Bounding H² instead of H: the Majorana–Hubbard model on a triangle with three tails

The γᵢ are Hermitian, with γᵢγⱼ + γⱼγᵢ = 2δᵢⱼ, and act on 8 states, of both fermion parities. A string is a Hermitian product such as iγ₁γ₂, and squares to 1. Enclose the lowest eigenvalue E₀ of
  (a) H = −2iγ₁γ₂ − 2iγ₁γ₃ − 2iγ₁γ₄ − 2iγ₂γ₃ − 2iγ₂γ₅ − 2iγ₃γ₆ + γ₁γ₂γ₃γ₅
  (b) H = 3iγ₁γ₂ + 3iγ₁γ₃ + 3iγ₁γ₄ + 3iγ₂γ₃ + 3iγ₂γ₅ + 3iγ₃γ₆ + 2γ₁γ₃γ₄γ₆ + 2γ₂γ₃γ₅γ₆

Bounds are rounded outwards (lower ones down, upper ones up). Percentages come from the rounded numbers as printed.

(a) A sum Σ aP of mutually anticommuting strings squares to Σ a², so it is at least −√(Σ a²). Splitting the terms into such groups,
  −2iγ₁γ₂ − 2iγ₁γ₃ − 2iγ₁γ₄ ≥ −√(4 + 4 + 4) = −2√3
  −2iγ₂γ₃ − 2iγ₂γ₅ ≥ −√(4 + 4) = −2√2
  γ₁γ₂γ₃γ₅ − 2iγ₃γ₆ ≥ −√(1 + 4) = −√5
and E₀ ≥ −2√2 − 2√3 − √5 ≥ −8.5286.

In H², only commuting pairs leave cross terms:
  2(−2iγ₁γ₂)(−2iγ₃γ₆) = −8γ₁γ₂γ₃γ₆
  2(−2iγ₁γ₂)(γ₁γ₂γ₃γ₅) = 4iγ₃γ₅
  2(−2iγ₁γ₃)(−2iγ₂γ₅) = 8γ₁γ₂γ₃γ₅
  2(−2iγ₁γ₃)(γ₁γ₂γ₃γ₅) = −4iγ₂γ₅
  2(−2iγ₁γ₄)(−2iγ₂γ₃) = −8γ₁γ₂γ₃γ₄
  2(−2iγ₁γ₄)(−2iγ₂γ₅) = 8γ₁γ₂γ₄γ₅
  2(−2iγ₁γ₄)(−2iγ₃γ₆) = 8γ₁γ₃γ₄γ₆
  2(−2iγ₂γ₃)(γ₁γ₂γ₃γ₅) = 4iγ₁γ₅
  2(−2iγ₂γ₅)(−2iγ₃γ₆) = 8γ₂γ₃γ₅γ₆
  2(−2iγ₂γ₅)(γ₁γ₂γ₃γ₅) = −4iγ₁γ₃
So H² = 25 − 4iγ₁γ₃ + 4iγ₁γ₅ − 8γ₁γ₂γ₃γ₆ + 4iγ₃γ₅ + 8γ₁γ₂γ₃γ₅ − 4iγ₂γ₅ − 8γ₁γ₂γ₃γ₄ + 8γ₁γ₂γ₄γ₅ + 8γ₁γ₃γ₄γ₆ + 8γ₂γ₃γ₅γ₆. Shifting H cancels iγ₁γ₃ and iγ₂γ₅: (H − 1)² = 26 + 4iγ₂γ₃ + 4iγ₁γ₅ − 8γ₁γ₂γ₃γ₆ + 4iγ₃γ₅ + 4iγ₁γ₂ + 6γ₁γ₂γ₃γ₅ − 8γ₁γ₂γ₃γ₄ + 8γ₁γ₂γ₄γ₅ + 8γ₁γ₃γ₄γ₆ + 4iγ₁γ₄ + 8γ₂γ₃γ₅γ₆ + 4iγ₃γ₆.

Grouping again,
  4iγ₁γ₂ + 4iγ₁γ₄ ≤ √(16 + 16) = 4√2
  4iγ₂γ₃ + 8γ₁γ₂γ₄γ₅ ≤ √(16 + 64) = 4√5
  −8γ₁γ₂γ₃γ₄ + 4iγ₁γ₅ + 4iγ₃γ₅ − 8γ₁γ₂γ₃γ₆ + 8γ₁γ₃γ₄γ₆ ≤ √(64 + 16 + 16 + 64 + 64) = 4√14
  6γ₁γ₂γ₃γ₅ + 8γ₂γ₃γ₅γ₆ ≤ √(36 + 64) = 10
  4iγ₃γ₆ ≤ 4
Thus (H − 1)² ≤ 40 + 4√2 + 4√5 + 4√14 and E₀ ≥ −7.3408.

For an upper bound, start from the state with iγ₁γ₄ = iγ₂γ₅ = iγ₃γ₆ = 1. With c = cos θ and s = sin θ, U = exp(iθG/2) has U†PU = cP + i·sPG if P anticommutes with G. Apply U in turn for
  G = iγ₂γ₆, c₁ = 15/17, s₁ = 8/17
  G = iγ₂γ₄, c₂ = 12/13, s₂ = −5/13
  G = iγ₃γ₄, c₃ = 40/41, s₃ = −9/41
Only products of the fixed strings have nonzero means in the starting state, so ⟨iγ₁γ₂⟩ = −s₂ = 5/13, ⟨iγ₁γ₃⟩ = −c₂s₃ = 108/533, ⟨iγ₁γ₄⟩ = c₂c₃ = 480/533, ⟨iγ₂γ₃⟩ = s₁c₂c₃ = 3840/9061, ⟨iγ₂γ₅⟩ = c₁c₂ = 180/221, ⟨iγ₃γ₆⟩ = c₁c₃ = 600/697, ⟨γ₁γ₂γ₃γ₅⟩ = −c₁s₃ = 135/697. This gives ⟨H⟩ = −2·(5/13) − 2·(108/533) − 2·(480/533) − 2·(3840/9061) − 2·(180/221) − 2·(600/697) + 135/697 ≤ −6.9801.

Hence −7.3408 ≤ E₀ ≤ −6.9801, a gap of 5.2% of the trial energy's depth below the spectrum's mean (at 0). Numerically (uncertified) E₀ ≈ −7.0491, so the lower bound has 81% of the slack.

(b) Grouping the terms,
  3iγ₁γ₂ + 3iγ₁γ₃ + 3iγ₁γ₄ ≥ −√(9 + 9 + 9) = −3√3
  3iγ₂γ₃ + 3iγ₂γ₅ ≥ −√(9 + 9) = −3√2
  3iγ₃γ₆ + 2γ₁γ₃γ₄γ₆ + 2γ₂γ₃γ₅γ₆ ≥ −7 (term by term)
and E₀ ≥ −7 − 3√2 − 3√3 ≥ −16.4388.

The cross terms are
  2(3iγ₁γ₂)(3iγ₃γ₆) = −18γ₁γ₂γ₃γ₆
  2(3iγ₁γ₃)(3iγ₂γ₅) = 18γ₁γ₂γ₃γ₅
  2(3iγ₁γ₃)(2γ₁γ₃γ₄γ₆) = −12iγ₄γ₆
  2(3iγ₁γ₄)(3iγ₂γ₃) = −18γ₁γ₂γ₃γ₄
  2(3iγ₁γ₄)(3iγ₂γ₅) = 18γ₁γ₂γ₄γ₅
  2(3iγ₁γ₄)(3iγ₃γ₆) = 18γ₁γ₃γ₄γ₆
  2(3iγ₁γ₄)(2γ₁γ₃γ₄γ₆) = 12iγ₃γ₆
  2(3iγ₁γ₄)(2γ₂γ₃γ₅γ₆) = 12iγ₁γ₂γ₃γ₄γ₅γ₆
  2(3iγ₂γ₃)(2γ₂γ₃γ₅γ₆) = −12iγ₅γ₆
  2(3iγ₂γ₅)(3iγ₃γ₆) = 18γ₂γ₃γ₅γ₆
  2(3iγ₂γ₅)(2γ₁γ₃γ₄γ₆) = 12iγ₁γ₂γ₃γ₄γ₅γ₆
  2(3iγ₂γ₅)(2γ₂γ₃γ₅γ₆) = 12iγ₃γ₆
  2(3iγ₃γ₆)(2γ₁γ₃γ₄γ₆) = 12iγ₁γ₄
  2(3iγ₃γ₆)(2γ₂γ₃γ₅γ₆) = 12iγ₂γ₅
  2(2γ₁γ₃γ₄γ₆)(2γ₂γ₃γ₅γ₆) = 8γ₁γ₂γ₄γ₅
So H² = 62 − 18γ₁γ₂γ₃γ₆ + 18γ₁γ₂γ₃γ₅ − 12iγ₄γ₆ − 18γ₁γ₂γ₃γ₄ + 26γ₁γ₂γ₄γ₅ + 18γ₁γ₃γ₄γ₆ + 24iγ₃γ₆ + 24iγ₁γ₂γ₃γ₄γ₅γ₆ − 12iγ₅γ₆ + 18γ₂γ₃γ₅γ₆ + 12iγ₁γ₄ + 12iγ₂γ₅. Shifting H cancels γ₁γ₃γ₄γ₆ and γ₂γ₃γ₅γ₆: (H − 9/2)² = 329/4 − 27iγ₂γ₃ − 27iγ₁γ₃ − 18γ₁γ₂γ₃γ₆ − 27iγ₁γ₂ + 18γ₁γ₂γ₃γ₅ − 12iγ₄γ₆ − 18γ₁γ₂γ₃γ₄ + 26γ₁γ₂γ₄γ₅ − 3iγ₃γ₆ + 24iγ₁γ₂γ₃γ₄γ₅γ₆ − 15iγ₁γ₄ − 12iγ₅γ₆ − 15iγ₂γ₅.

Grouping again,
  −27iγ₁γ₂ − 27iγ₁γ₃ − 27iγ₂γ₃ ≤ √(729 + 729 + 729) = 27√3
  −15iγ₁γ₄ − 18γ₁γ₂γ₃γ₆ − 12iγ₄γ₆ ≤ √(225 + 324 + 144) = 3√77
  −18γ₁γ₂γ₃γ₄ + 18γ₁γ₂γ₃γ₅ + 26γ₁γ₂γ₄γ₅ ≤ √(324 + 324 + 676) = 2√331
  −15iγ₂γ₅ − 12iγ₅γ₆ ≤ √(225 + 144) = 3√41
  −3iγ₃γ₆ + 24iγ₁γ₂γ₃γ₄γ₅γ₆ ≤ 27 (term by term)
Thus (H − 9/2)² ≤ 437/4 + 27√3 + 3√41 + 3√77 + 2√331 and E₀ ≥ −10.9252.

For an upper bound, start from the state with iγ₁γ₃ = iγ₂γ₅ = iγ₄γ₆ = −1. Apply U in turn for
  G = iγ₃γ₄, c₁ = 4/5, s₁ = 3/5
  G = iγ₃γ₅, c₂ = 15/17, s₂ = −8/17
  G = iγ₂γ₃, c₃ = 12/13, s₃ = −5/13
Then ⟨iγ₁γ₂⟩ = c₁c₂s₃ = −60/221, ⟨iγ₁γ₃⟩ = −c₁c₂c₃ = −144/221, ⟨iγ₁γ₄⟩ = ⟨γ₂γ₃γ₅γ₆⟩ = −s₁ = −3/5, ⟨iγ₂γ₃⟩ = s₂ = −8/17, ⟨iγ₂γ₅⟩ = ⟨γ₁γ₃γ₄γ₆⟩ = −c₂c₃ = −180/221, ⟨iγ₃γ₆⟩ = s₁c₂c₃ = 108/221. This gives ⟨H⟩ = 3·(−60/221) + 3·(−144/221) + 3·(−3/5) + 3·(−8/17) + 3·(−180/221) + 3·(108/221) + 2·(−180/221) + 2·(−3/5) = −2163/221 ≤ −9.7873.

Hence −10.9252 ≤ E₀ ≤ −9.7873, a gap of 12% of the trial energy's depth below the spectrum's mean (at 0). Numerically E₀ ≈ −10.1839, so the lower bound has 65% of the slack.